Raising a lower bound a few operators at a time: one C–C σ bond and one lone pair of cysteine with its C2–C3 bond stretched to 2.70 Å

Cysteine (C₃H₇NO₂S, SMILES SCC(N)C(=O)O, with its heavy atoms numbered from the left), with its C2–C3 bond stretched from 1.53 to 2.70 Å. We keep 4 electrons in 3 localized RHF/6-31G orbitals, and freeze the other 60. Filled in the mean field: 1 = σ(C2–C3), 2 = p(S). Empty: 3 = σ*(C2–C3).

Let a_p and b_p remove an up and a down electron from orbital p, and E_pq = a_p†a_q + b_p†b_q. Then H = Σ h_pq E_pq + ½ Σ (pq|rs) (E_pq E_rs − δ_qr E_ps) is defined by these rounded integrals, with h_pq = h_qp and (pq|rs) = (qp|rs) = (rs|pq). Any others are set to zero. That can drop small repulsion integrals, apart from their mean field, which we add to h. With that and the rounding, this H is only a model of the active space. Energies are in millihartree.
h11 = −1203, h22 = −1239, h33 = −1017, h12 = −51, h13 = −65, h23 = −5
(11|11) = 425, (11|22) = 197, (11|33) = 419, (22|22) = 455, (22|33) = 217, (33|33) = 445
(12|12) = 6, (13|13) = 153, (23|23) = 16
(11|12) = −2, (11|13) = −19, (11|23) = 38, (22|12) = 8, (22|13) = 42, (22|23) = −45, (33|12) = 2, (33|13) = 4, (33|23) = 39
(12|13) = 27, (13|23) = −5

E₀ is the lowest energy of this finite-basis H for 4 electrons with total spin 0. ⟨H⟩ is linear in the moments γ_pq = ⟨E_pq⟩ and Γ(pq|rs) = ⟨E_pq E_rs⟩ − δ_qr γ_ps, the spin-free one- and two-electron reduced density matrices (RDMs). As H is real, we can take the state to be real, with γ_pq = γ_qp and Γ(pq|rs) = Γ(rs|pq) = Γ(qp|sr). Minimizing ⟨H⟩ over all values of the moments that meet a chosen set of necessary conditions is a semidefinite program, and gives a lower bound (the variational 2-RDM method, or bootstrap).

Our operators are the excitations E_pq, the triplet excitations M_pq = √6 b_p†a_q, the singlet pairs S_pq = b_q a_p + b_p a_q, the triplet pairs T_pq = √6 a_q a_p, the hole pairs S† and T†, and c_p = √2 a_p and c†. The square roots only clear fractions. Averaging a state over all directions of its spin leaves γ and Γ unchanged, so we always do so, for trial states too. Then γ and Γ determine the averages of our operators' products. Normal ordering gives
⟨E_pq†E_rs⟩ = δ_pr γ_qs + Γ(qp|rs)
⟨M_pq†M_rs⟩ = 3δ_pr γ_qs − Γ(qp|rs) − 2Γ(qs|rp)
⟨S_pq†S_rs⟩ = Γ(pr|qs) + Γ(ps|qr)
For holes, add 2δ_pq w_rs + 2δ_rs w_pq − δ_ps w_rq − δ_rq w_ps to each Γ(pq|rs), where w = δ − γ.

The N-representability conditions that we impose are:
- Sum rules, two for the number of electrons and one for the total spin: R = Σ γ_pp − 4, R_pq = Σ_r Γ(pq|rr) − 3γ_pq and V_pq = Σ_r Γ(pr|rq) are zero.
- Box bounds: 0 ≤ γ_pp ≤ 2, 0 ≤ Γ(pp|qq) ≤ 4, and any other γ is within ±1 and Γ within ±2.
- ⟨A†A⟩ ≥ 0 for each single operator A above.
- The square O†O has ⟨O†O⟩ ≥ 0 for every real combination O of the operators in a chosen basis, so that their moment matrix ⟨A†B⟩ is positive semidefinite. It has a block for each type of operator, and the constant 1 counts as type E. Complete blocks give the P (S, T), Q (S†, T†) and G (E, M) conditions. With only two holes, Q alone would already be exact.

This H is small enough to diagonalize, so we do that first. To make a trial state, we take the main kets of the exact lowest state, and optimize and round their amplitudes. This trial state, which we don't normalize, gives an upper bound. In its kets, pq creates the singlet pair a_p†b_q† + a_q†b_p†, and pp creates a_p†b_p†.
ψ = 200|11 22⟩ − 63|22 33⟩ − 6|12 33⟩ + 4|13 22⟩ − 3|11 23⟩ − 3|11 33⟩
Its energy is U ≈ −3276.398, and its correlation energy, counted from its first ket, is 48. The orbitals hold 1.82, 2.00 and 0.18 electrons. By the gap we mean U minus the lower bound, and by a gain or loss a rise or fall of the lower bound. We also solve with complete blocks beforehand, and use that bound and E₀ to judge our progress and decide when to stop.

We start with an empty basis. The bound is then −4539.

At each step we look for single operators or small groups that would rule out the current minimizer, and shortlist them, mainly by cheap estimates that use ψ. We try each candidate by solving again, and keep the one that raises the bound most per operator. Those that we show or work through are picked afterwards: the winner, and a sample that favours large gains and violations. Choices are made before rounding, and ties or very near ties are broken arbitrarily. Gains, losses and computed bounds follow from the rounded gaps, so a very small gain or loss shows as zero. Moments, matrix entries, weights and other diagnostics are each rounded from unrounded values, so they can disagree in the last digits, or show as zero when small. Numbers are computed in floating point unless they are called proved. Proved bounds are rounded outwards, and the windows between them come from the printed numbers, as do percentages. By the minimizer we mean the optimal moments, taken near their analytic centre if they aren't unique.

The dual solution is a certificate: it writes ⟨H⟩ as the bound plus nonnegative terms, such as weighted squares. A term's slack is its value in ψ, so the slacks add up to the gap and show where the bound, or ψ, falls short. In a tight certificate, an operator's square can therefore have a large weight only if the operator nearly annihilates ψ. A certificate's split into squares isn't unique, so squares that we quote in different places can come from different splits.

Step 1. The gap is 1263. We try 22 candidates, and show 11.
Terms with most slack, taking at most one from each block: 147(2 − Γ(22|23)) has 299; 153(2 + Γ(13|13)) has 219.
(a) The minimizer has Γ(22|23) = 2 (−0.03 in ψ; coefficient −90 in ⟨H⟩, counting every term with this moment) and Γ(13|22) = −2 (0.05 in ψ; coefficient 84 in ⟨H⟩). For A = M22, B = M23 and C = M21,
⟨A†A⟩ = 3γ22 − 3Γ(22|22) = 0
⟨A†B⟩ = 3γ23 − 3Γ(22|23) = −8, ⟨B†B⟩ = 3γ33 − 2Γ(22|33) − Γ(23|32) = 0
⟨A†C⟩ = 3γ12 − 3Γ(12|22) = 6, ⟨B†C⟩ = 3γ13 − Γ(12|23) − 2Γ(13|22) = 6, ⟨C†C⟩ = 3γ11 − 2Γ(11|22) − Γ(12|21) = 0
So O = A + B − 0.9C has ⟨O†O⟩ = −38, against less than 0.1 in ψ.
Adding M21, M22 and M23 would constrain Γ(22|23), Γ(13|22), Γ(12|23) and γ12, whose box-bound terms have slack 299 + 83 + 70 + 24 = 476. They gain 569.
(b) The minimizer has Γ(22|23) = 2 (−0.03 in ψ; coefficient −90 in ⟨H⟩), γ23 = −0.67 (−0.03 in ψ; coefficient −10 in ⟨H⟩), γ22 = 2, γ33 = 0, Γ(22|22) = 2, Γ(22|33) = 0 and Γ(23|32) = 0. For O = S22† − S23†,
⟨O†O⟩ = [4 − 4γ22 + 2Γ(22|22)] + [2 − γ22 − γ33 + Γ(22|33) + Γ(23|32)] − 2[2Γ(22|23) − 2γ23] = 0.00 + 0.00 − 10.68 = −10.68, against less than 0.1 in ψ.
Adding S22† and S23† would constrain Γ(22|23), whose box-bound term has slack 299. They gain 377.
Gains from other candidates: E13 and E31 → 242; M11 and M21 → 40; M13 and M31 → 259; M22 and M23 → 377; M22, M23 and M33 → 479; M23 and M33 → 41; S11, S23 and S33 → 406; S22 and S23 → 274; S11† and S33† → 259.
We keep M21, M22 and M23.

Step 2. The gap is 694. We try 22 candidates, and show 11.
Terms with most slack: 153(2 + Γ(13|13)) has 219; 54(2 + Γ(12|13)) has 108.
(a) The minimizer has Γ(12|31) = −2 (0.02 in ψ; coefficient 54 in ⟨H⟩), Γ(11|23) = −2 (−0.05 in ψ; coefficient 76 in ⟨H⟩), γ11 = 2, γ33 = 0, Γ(11|11) = 2, Γ(22|33) = 0 and Γ(23|32) = 0. For O = M11 − M23,
⟨O†O⟩ = [3γ11 − 3Γ(11|11)] + [3γ33 − 2Γ(22|33) − Γ(23|32)] + 2[Γ(11|23) + 2Γ(12|31)] = 0.00 + 0.00 − 12.00 = −12.00, against less than 0.1 in ψ.
Adding M11 would constrain Γ(12|31), Γ(11|23) and Γ(11|22), whose box-bound terms have slack 61 + 27 + 1 = 89. It gains 102.
(b) The minimizer has Γ(13|13) = −2 (−0.57 in ψ; coefficient 153 in ⟨H⟩) and Γ(13|31) = 0. For O = E13 + 0.6 E31,
⟨O†O⟩ = [γ33 + Γ(13|31)] + 0.36[γ11 + Γ(13|31)] + 1.2Γ(13|13) = 0.00 + 0.72 − 2.40 = −1.68, against 0.15 in ψ.
Adding E13 and E31 would constrain Γ(13|13), whose box-bound term has slack 219. They gain 242.
(c) The minimizer has Γ(33|33) = 0. For O = S33 + 0.6 S11,
⟨O†O⟩ = 2Γ(33|33) + 0.72Γ(11|11) + 2.4Γ(13|13) = 0.00 + 1.44 − 4.80 = −3.36, against 0.30 in ψ.
Adding S11 and S33 would constrain Γ(13|13), whose box-bound term has slack 219. They gain 245.
Gains from other candidates: E13, E31 and E33 → 320; E13 and E33 → 92; M11, M13 and M33 → 370; M12 → 76; M13 → 110; S13, S23 and S33 → 195; S11† and S23† → 108; S11† and S33† → 259.
We keep S11† and S33†. To see why S11† and S33† go together, note that S11†|22 33⟩ = S33†|11 22⟩. These kets have amplitudes −63 and 200 in ψ, so they cancel in S11† + 0.32 S33†. Its square averages to 0.0001 in ψ, against 0.36 for S11† alone. The new certificate has S33† in the square of S11† + 0.31 S33†, with weight 125, and its cross terms with S33† supply all of the coefficient 153 of Γ(13|13) in ⟨H⟩.

In tables, O combines the new operators, and perhaps some already in the basis, so that its square has a negative average at the minimizer.

Step 3. The gap is 435. We try 22 candidates, and show 8.
Slack in each block or other part of the certificate, leaving out any that rounds to zero: box bounds 433, single operators 1, M 1.
Terms with most slack: 54(2 + Γ(12|13)) has 108; 46(2 + Γ(13|33)) has 91; 64(1 − γ12) has 63.
The off-diagonal moments that lower the minimizer's energy most, relative to ψ, are Γ(11|23) = −2 (−0.05 in ψ; coefficient 76 in ⟨H⟩), Γ(12|31) = −2 (0.02 in ψ; coefficient 54 in ⟨H⟩) and Γ(12|13) = −2 (−0.01 in ψ; coefficient 54 in ⟨H⟩).
The minimizer has Γ(13|33) = −2 (−0.01 in ψ; coefficient 8 in ⟨H⟩), Γ(11|33) = 0, Γ(13|31) = 0 and Γ(33|33) = 0.17. For O = S13 + S33,
⟨O†O⟩ = [Γ(11|33) + Γ(13|31)] + 2Γ(33|33) + 4Γ(13|33) = 0.00 + 0.34 − 8.00 = −7.66, against 0.32 in ψ.
Adding S13 and S33 would constrain Γ(13|33), whose box-bound term has slack 91. They gain 92.
Other candidates:
add | O | ⟨O†O⟩ | in ψ | gain
E12, E31 | E12 + 0.7 E31 | −1.7 | 1.1 | 75
E13, E21 | E13 + E21 | −3.8 | 0.17 | 108
M11, M12, M13 | M13 + 0.9 M11 − 0.8 M12 | −24 | 0.8 | 381
M12 | M12 − M21 | −11 | 0.6 | 76
M13 | M13 − M21 | −11 | 0.5 | 110
S11, S23 | S23 + 0.7 S11 | −3.6 | 1.9 | 85
S23† | S11† + S23† | −7.7 | 0.33 | 156
We keep S23†, which puts a singlet pair into p(S) and σ*(C2–C3). Since S23† puts an electron into the nearly full p(S), it nearly annihilates ψ, and its square averages to only 0.0008 there. The new certificate has S23† in the square of S23† + 0.08 S11† − 0.04 S33†, with weight 160, and its cross terms with S23† supply all of the coefficient 54 of Γ(12|13) in ⟨H⟩.

Step 4. The gap is 279.0. We try 22 candidates, and show 7.
Slack by part: box bounds 276, M 1, S† 2.
Off the diagonal, the energy is lowered most by Γ(12|31) = −2 (0.02 in ψ; coefficient 54 in ⟨H⟩), γ12 = 1 (0.02 in ψ; coefficient −102 in ⟨H⟩), Γ(22|23) = 0.94 (−0.03 in ψ; coefficient −90 in ⟨H⟩) and Γ(13|22) = −0.82 (0.05 in ψ; coefficient 84 in ⟨H⟩).
The minimizer has Γ(13|33) = −2 (−0.01 in ψ; coefficient 8 in ⟨H⟩), Γ(11|33) = 0.02, Γ(13|31) = −0.01 and Γ(33|33) = 0.18. For O = S13 + S33,
⟨O†O⟩ = [Γ(11|33) + Γ(13|31)] + 2Γ(33|33) + 4Γ(13|33) = 0.01 + 0.36 − 8.00 = −7.63, against 0.32 in ψ.
Adding S13 and S33 would constrain Γ(13|33), whose box-bound term has slack 91. They gain 90.5.
Other candidates:
add | O | ⟨O†O⟩ | in ψ | gain
1, E21 | E21 − 0.6 | −0.83 | 0.34 | 52.9
E13, E33 | E13 + E33 | −3.5 | 0.53 | 77.2
M11 | M11 − M23 | −6.4 | 0.01 | 56.2
M12 | M12 − M21 | −11 | 0.6 | 72.1
S13† | S11† − S13† | −7.7 | 0.32 | 91.8
S22† | S11† + S22† | −7.6 | 0.40 | 44.0
We keep S13†, which puts a singlet pair into σ(C2–C3) and σ*(C2–C3). Note that S13†|13 22⟩ = −S11†|22 33⟩. These kets have amplitudes 4 and −63 in ψ, so they cancel in S13† − 0.063 S11†. Its square averages to less than 0.000001 in ψ, against 0.0015 for S13† alone. The new certificate has S13† in the square of S13† − 0.06 S11† + …, with weight 206.

Step 5. The gap is 187.2. We try 22 candidates.
Terms with most slack: 68(1 − γ12) has 67; 27(2 + Γ(12|31)) has 55; 16(2 + Γ(23|23)) has 32.
Off the diagonal, the energy is lowered most by Γ(12|31) = −2 (0.02 in ψ; coefficient 54 in ⟨H⟩), γ12 = 1 (0.02 in ψ; coefficient −102 in ⟨H⟩), Γ(22|23) = 0.94 (−0.03 in ψ; coefficient −90 in ⟨H⟩) and Γ(23|23) = −2 (−0.03 in ψ; coefficient 16 in ⟨H⟩).
As a check, we then solve for each operator not yet in block M, with these gains: M11 → 56.2; M12 → 75.6; M13 → 67.7; M31 → 20.0; M32 → 66.9; M33 → 56.2.
And for each not yet in block S†: S12† → 142.7; S22† → 44.0.
The best of these is also the best of our candidates. We keep S12†, which puts a singlet pair into σ(C2–C3) and p(S). Note that S12†|12 33⟩ = −S11†|22 33⟩. These kets have amplitudes −6 and −63 in ψ, so they cancel in S12† + 0.095 S11†. Its square averages to less than 0.000001 in ψ, against 0.0033 for S12† alone. The new certificate has S12† in the square of S12† + 0.17 S23† + 0.1 S11† + 0.08 S13† + …, with weight 168, and its cross terms with S12† supply −68 of the coefficient −102 of γ12 in ⟨H⟩.

Step 6. The gap is 44.5. We try 14 candidates.
Off the diagonal, the energy is lowered most by Γ(23|23) = −2 (−0.03 in ψ; coefficient 16 in ⟨H⟩), Γ(12|12) = −2 (0.01 in ψ; coefficient 6 in ⟨H⟩) and Γ(11|23) = −0.14 (−0.05 in ψ; coefficient 76 in ⟨H⟩).
As a check, we then solve for each operator not yet in block M, with these gains: M11 → 0.4; M12 → 12.1; M13 → 0.6; M31 → 0.6; M32 → 31.6; M33 → 0.4.
And for each not yet in block S†: S22† → 44.5.
The best of these is also the best of our candidates. We keep S22†, which puts a singlet pair into p(S). Note that S22†|11 33⟩ = S33†|11 22⟩. These kets have amplitudes −3 and 200 in ψ, so they cancel in S22† + 0.015 S33†. Its square averages to 0 in ψ, against 0.00082 for S22† alone. The new certificate has S22† in the square of S22† − 0.26 S23† + 0.019 S33† + …, with weight 208, and its cross terms with S22† supply all of the coefficient 16 of Γ(23|23) in ⟨H⟩.

With 9 operators added, the bound is −3276.406 and the gap is 0.008. We stop here, because little is left to gain in this way.

Completing every block, which gives all of P, Q and G, would leave a gap of 0.008. Adding the T1 and T2 conditions as well, ⟨O†O + OO†⟩ ≥ 0 for every cubic O, would leave 0.008.

For a proof in whole numbers, we take the conditions that we chose, and leave out operators or split blocks wherever that loses little. We then search for whole numbers near their sum-of-squares certificate for 40⟨H⟩, by lattice reduction and simulated annealing, having found nothing good enough for 4⟨H⟩, 10⟨H⟩ or 20⟨H⟩. Each Gram matrix Z below is given by its lower triangle. It is positive semidefinite, since in Gaussian elimination every pivot is positive, and so Σ Z_AB ⟨A†B⟩ ≥ 0.

S12†: 11029
S22†: 880 10764
S13†: 540 0 8229
S23†: 760 −1660 660 6908
S11†: 680 60 −460 540 5005
S33†: −100 160 0 20 1530 484
Pivots: 11029, 10694, 8202, 6533, 4890, 0.03

Sum rules: −3429 R + 1805 R11 − 1160 R12 + 1840 R13 − 4954 R22 + 1960 R23 + 6726 R33 − 3315 V11 − 1720 V12 − 1520 V13 − 7474 V22 + 1080 V23 + 1206 V33
Subtract the averages of all these from 40⟨H⟩. For example, these coefficients of 40⟨H⟩ split as follows:
γ12: −4080 = −7560 (S†) + 3480 (sum rules)
γ13: −5200 = 320 (S†) − 5520 (sum rules)
Γ(11|23): 3040 = 1080 (S†) + 1960 (sum rules)
Γ(12|21): 240 = 11029 (S†) − 10789 (sum rules)
Γ(13|13): 6120 = 6120 (S†)
Γ(13|22): 3360 = 1520 (S†) + 1840 (sum rules)
Γ(22|23): −3600 = −6640 (S†) + 3040 (sum rules)
Γ(23|32): 640 = 6908 (S†) − 6268 (sum rules)
The remainder is −131060 + 2γ11, which by the box bounds is at least −131060.
So E₀ ≥ −131060/40. The computed bound was −3276.406, so this shorter proof gives up 0.094.

With the trial state, we have proved −3276.500 ≤ E₀ ≤ −3276.397, a window of 0.103, or 0.21% of ψ's correlation energy. Our earlier diagonalization gave E₀ ≈ −3276.406, so the lower bound is off by 0.094 and the upper by 0.009.